Bounds on the strength of the ¹A′ → ¹A″ line of H₃Se⁺

H₃Se⁺ has three equal bonds from Se, spaced evenly about the z axis at the polar angle ∠HSez, one of them in the yz plane. It has Se–H = 1.49 Å and ∠HSez = 57°. Ĥ is the Coulomb Hamiltonian of 8 electrons (28 more are frozen) in 7 orbitals: 7a₁² 5e⁴ 8a₁² of Hartree–Fock (RHF) in cc-pVDZ, and the 3 virtual combinations closest to the STO-3G space. Its rounded integrals define a finite-basis problem, not the continuum one. Energies are in mEh, with totals counted from E(RHF) = −2401.250 Eh. The Fock levels are 7a₁ −1261 (75% on Se), 5e −840 (52% on Se), 8a₁ −743 (85% on Se), 6e 3 (53% on H) and 9a₁ 136 (61% on H). Percentages are uncertified weights of orbitals on sets of like atoms and, below, of vectors in excitations i → a of the RHF determinant (only the largest are listed). The active orbitals are then relaxed to minimize the mean energy of the two states below (CASSCF), and keep their names.

ψ₀ is the lowest of 260 ¹A′ states and ψ₁ the lowest of 230 ¹A″ states (in Cs), ω above it. In the full point group, either may be one component of a degenerate level. Bound T = |⟨ψ₁|Σx|ψ₀⟩|, with the sum over electrons, in bohr, and this component's oscillator strength f = ⅔ωT² (ω in Eh), given sharp floors under the next level of each symmetry. The trial pairs φ₀, φ₁ start from the determinant with RHF's occupations and its best combination of single excitations (rank 0/1), and are improved by the Ritz method in their Krylov spaces. Bounds are rounded outwards. Widths are taken from the printed bounds; other table entries, intermediate steps and diagnostics use unrounded values.

As an exception, the bounds on f come from the printed ones on T and ω. The sines s₀ and s₁ and the margin e are rounded up, and the percentage after “at least” down.

ψ₁ is 85% 8a₁ → 6e and 7.6% 5e → 6e. The second levels, rounded down and proved by untimed Cholesky factorizations, are β = 373 for ¹A′ (65% 8a₁ → 6e) and 381 for ¹A″ (86% 5e → 6e). Filling the highest eigenvalues of x in these orbitals, 2.04, 1.1, 0 and 0, with 8 electrons gives ‖Σx‖ ≤ 6.3.

A trial state with mean energy E and spread σ is within an angle tan θ ≤ σ/(β − E) of its target; call the resulting sines s₀ and s₁. Let t = |⟨φ₁|Σx|φ₀⟩|, and let Δ_j = √(‖Σx φ_j‖² − t²) be the size of whatever else the operator makes of φ_j. Splitting each ψ along and across its φ, Cauchy–Schwarz puts T within e = s₁Δ₀ + s₀Δ₁ + s₀s₁‖Σx‖ of t cos θ₀ cos θ₁.

At Krylov 6, tan θ₀ ≤ 5.328/(373 + 48.927) and tan θ₁ ≤ 8.196/(381 − 296.656), so s₀ = 0.0127 and s₁ = 0.0968. There t = 0.6769, Δ₀ = 1.87 (57% 5e → 6e and 31% 5e → 9a₁) and Δ₁ = 1.91 (30% 8a₁² → 6e² and 21% 5e 8a₁ → 6e 9a₁). So e = 0.0968×1.87 + 0.0127×1.91 + 0.0127×0.0968×6.3 ≈ 0.22, and T lies between 0.9952×0.6769 − e and 0.6769 + e, in [0.46, 0.89]. Temple's corrections σ²/(β − E) are 0.0673 and 0.796, which put ω in [344.78, 345.66] about E₁ − E₀ = 345.583.
trial pair | dimensions | ms | t | Δ₀ | Δ₁ | s₀ | s₁ | T | ω | f
rank 0/1 | 1/5 | 0.3 | 0.7893 | 2.10 | 2.21 | 0.550 | 0.996 | [0, 7.6] | [−2386, 517] | ≤ 20
Krylov 2 | 2/2 | 0.6 | 0.7266 | 1.92 | 2.01 | 0.217 | 0.823 | [0, 3.9] | [193, 371] | [0, 3.8]
Krylov 4 | 4/4 | 1 | 0.6892 | 1.87 | 1.92 | 0.0399 | 0.319 | [0, 1.5] | [336, 347] | [0, 0.53]
Krylov 6 | 6/6 | 2 | 0.6769 | 1.87 | 1.91 | 0.0127 | 0.0968 | [0.46, 0.89] | [344.78, 345.66] | [0.04, 0.19]
Krylov 8 | 8/8 | 2 | 0.6711 | 1.88 | 1.90 | 0.00262 | 0.0385 | [0.59, 0.75] | [345.40, 345.54] | [0.080, 0.130]
Krylov 12 | 12/12 | 3 | 0.6629 | 1.88 | 1.90 | 0.000157 | 0.0208 | [0.623, 0.703] | [345.476, 345.513] | [0.089, 0.114]
Krylov 16 | 16/16 | 4 | 0.6603 | 1.88 | 1.90 | 1.26×10⁻⁵ | 0.00461 | [0.651, 0.669] | [345.506, 345.509] | [0.0976, 0.1031]
Krylov 24 | 24/24 | 6 | 0.6606 | 1.88 | 1.90 | <10⁻⁷ | 0.000103 | [0.66045, 0.66084] | [345.507, 345.508] | [0.10047, 0.10060]

At Krylov 16, 99.7% of e comes from the upper state's angle alone; the upper state is 84 below its β, and the lower one 422. At Krylov 24, where one trial state is all but exact, T's interval, of first order in the errors, is 0.059% of its middle wide, while ω's, of second order, is 0.00029%. This space has no diffuse or outer correlating orbitals, so the real line can lie far from the model's. The starting pair gives f = 0.148, at least 47% too high.

Varying Se–H, with new orbitals, Krylov 24 gives:
Se–H | upper state | s₀ | s₁ | T | ω
1.30 Å | 90% 8a₁ → 6e | <10⁻⁷ | 2.62×10⁻⁵ | [0.711269, 0.711362] | [389.531, 389.532]
1.49 Å | 85% 8a₁ → 6e | <10⁻⁷ | 0.000103 | [0.66045, 0.66084] | [345.507, 345.508]
1.70 Å | 77% 8a₁ → 6e | <10⁻⁷ | 0.00117 | [0.5543, 0.5592] | [292.163, 292.164]
2.00 Å | 59% 8a₁ → 6e | 2.11×10⁻⁶ | 0.0523 | [0.19, 0.43] | [213.407, 213.450]
2.40 Å | 29% 8a₁ → 6e and 22% 5e → 9a₁ | 3.24×10⁻⁵ | 0.421 | [0, 0.96] | [126.9, 128.1]

So T falls at each step up to 2.00 Å. The energy ω falls at each step from 1.30 Å to 2.40 Å.